A particle in a wavy disc with the harmonics 1 and 4

A hard wall follows (0.6ρ cos t, ρ sin t), with ρ = 1 + 0.15 cos t + 0.1 cos 4t. Bound the lowest eigenvalue λ of the continuum −∇² inside.

Bounds, including those on the sums u and v, are rounded outwards (lower ones down, upper ones up). Percentages come from the printed bounds.

The area is 0.60975π, so Faber–Krahn gives λ ≥ 9.484. In polar coordinates, these two sums solve −∇²ψ = k²ψ exactly, for k = 3.2 and 3.38:

u = J₀(3.2r) + 0.39 J₁(3.2r) cos θ − 0.45 J₂(3.2r) cos 2θ − 0.12 J₃(3.2r) cos 3θ + 1.3 J₄(3.2r) cos 4θ
v = J₀(3.38r) + 0.4 J₁(3.38r) cos θ − 0.32 J₂(3.38r) cos 2θ − 0.32 J₃(3.38r) cos 3θ + J₄(3.38r) cos 4θ

Along the part of the wall that symmetry doesn't repeat, with each term rounded to three decimals and left out if that gives zero:

t | r, θ | u on the wall | v on the wall
0° | 0.750, 0.0° | 0.003 + 0.203 − 0.194 − 0.024 + 0.084 = 0.072 | −0.066 + 0.195 − 0.144 − 0.071 + 0.077 = −0.009
15° | 0.758, 24.1° | −0.011 + 0.183 − 0.131 − 0.007 − 0.009 = 0.025 | −0.079 + 0.176 − 0.097 − 0.022 − 0.009 = −0.031
30° | 0.779, 43.9° | −0.044 + 0.140 − 0.008 + 0.017 − 0.095 = 0.010 | −0.112 + 0.133 − 0.006 + 0.051 − 0.087 = −0.021
45° | 0.830, 59.0° | −0.122 + 0.091 + 0.098 + 0.029 − 0.065 = 0.031 | −0.187 + 0.084 + 0.072 + 0.087 − 0.060 = −0.004
60° | 0.939, 70.9° | −0.262 + 0.043 + 0.172 + 0.031 + 0.041 = 0.025 | −0.314 + 0.036 + 0.122 + 0.091 + 0.037 = −0.028
75° | 1.065, 80.9° | −0.366 + 0.011 + 0.200 + 0.021 + 0.199 = 0.065 | −0.392 + 0.006 + 0.135 + 0.059 + 0.177 = −0.015
90° | 1.100, 90.0° | −0.383 + 0.205 + 0.270 = 0.092 | −0.400 + 0.136 + 0.238 = −0.026
105° | 0.989, 99.1° | −0.311 − 0.017 + 0.207 − 0.019 + 0.162 = 0.022 | −0.354 − 0.013 + 0.144 − 0.054 + 0.145 = −0.132
120° | 0.802, 109.1° | −0.081 − 0.061 + 0.161 − 0.023 + 0.025 = 0.021 | −0.147 − 0.057 + 0.118 − 0.069 + 0.023 = −0.132
135° | 0.655, 121.0° | 0.169 − 0.114 + 0.079 − 0.017 − 0.029 = 0.088 | 0.103 − 0.114 + 0.060 − 0.053 − 0.027 = −0.031
150° | 0.591, 136.1° | 0.286 − 0.163 − 0.006 − 0.009 − 0.036 = 0.072 | 0.225 − 0.166 − 0.004 − 0.027 − 0.034 = −0.006
165° | 0.574, 155.9° | 0.318 − 0.207 − 0.095 + 0.004 − 0.004 = 0.016 | 0.258 − 0.212 − 0.073 + 0.012 − 0.003 = −0.018
180° | 0.570, 180.0° | 0.326 − 0.227 − 0.140 + 0.012 + 0.032 = 0.003 | 0.266 − 0.232 − 0.108 + 0.038 + 0.030 = −0.006

A fine grid with a bound on the second derivative proves u ≥ 0.0026 and v ≤ −0.0018 on the whole wall. As v(0) = 1, a nodal domain of v lies inside, so λ ≤ 3.38² = 11.4244. If u were negative somewhere inside, that nodal domain would have the level 3.2², and so by Faber–Krahn an area of at least 0.5647π. For r ≤ 0.25, |Jₘ(x)| ≤ (x/2)ᵐ/m! gives u ≥ J₀(0.8) − 0.195 > 0. The remaining area 0.54725π is too small. So u is positive, and by Barta λ ≥ 3.2² = 10.24. Linear programs for the coefficients, which must leave a margin for the gaps in the grid, give:

highest order | lower | upper | gap/upper | time
0 | 4.7 | 17.9 | 74% | 0.3 s
1 | 4.7 | 13.2 | 64% | 0.5 s
2 | 8.8 | 12.2 | 28% | 0.4 s
4 | 10.3 | 11.4 | 9.6% | 0.6 s
7 | 10.64 | 11.11 | 4.2% | 0.9 s
11 | 10.80 | 10.95 | 1.4% | 1.3 s
17 | 10.824 | 10.923 | 0.91% | 1.9 s

The best lower bound, 10.824, beats Faber–Krahn by 14%.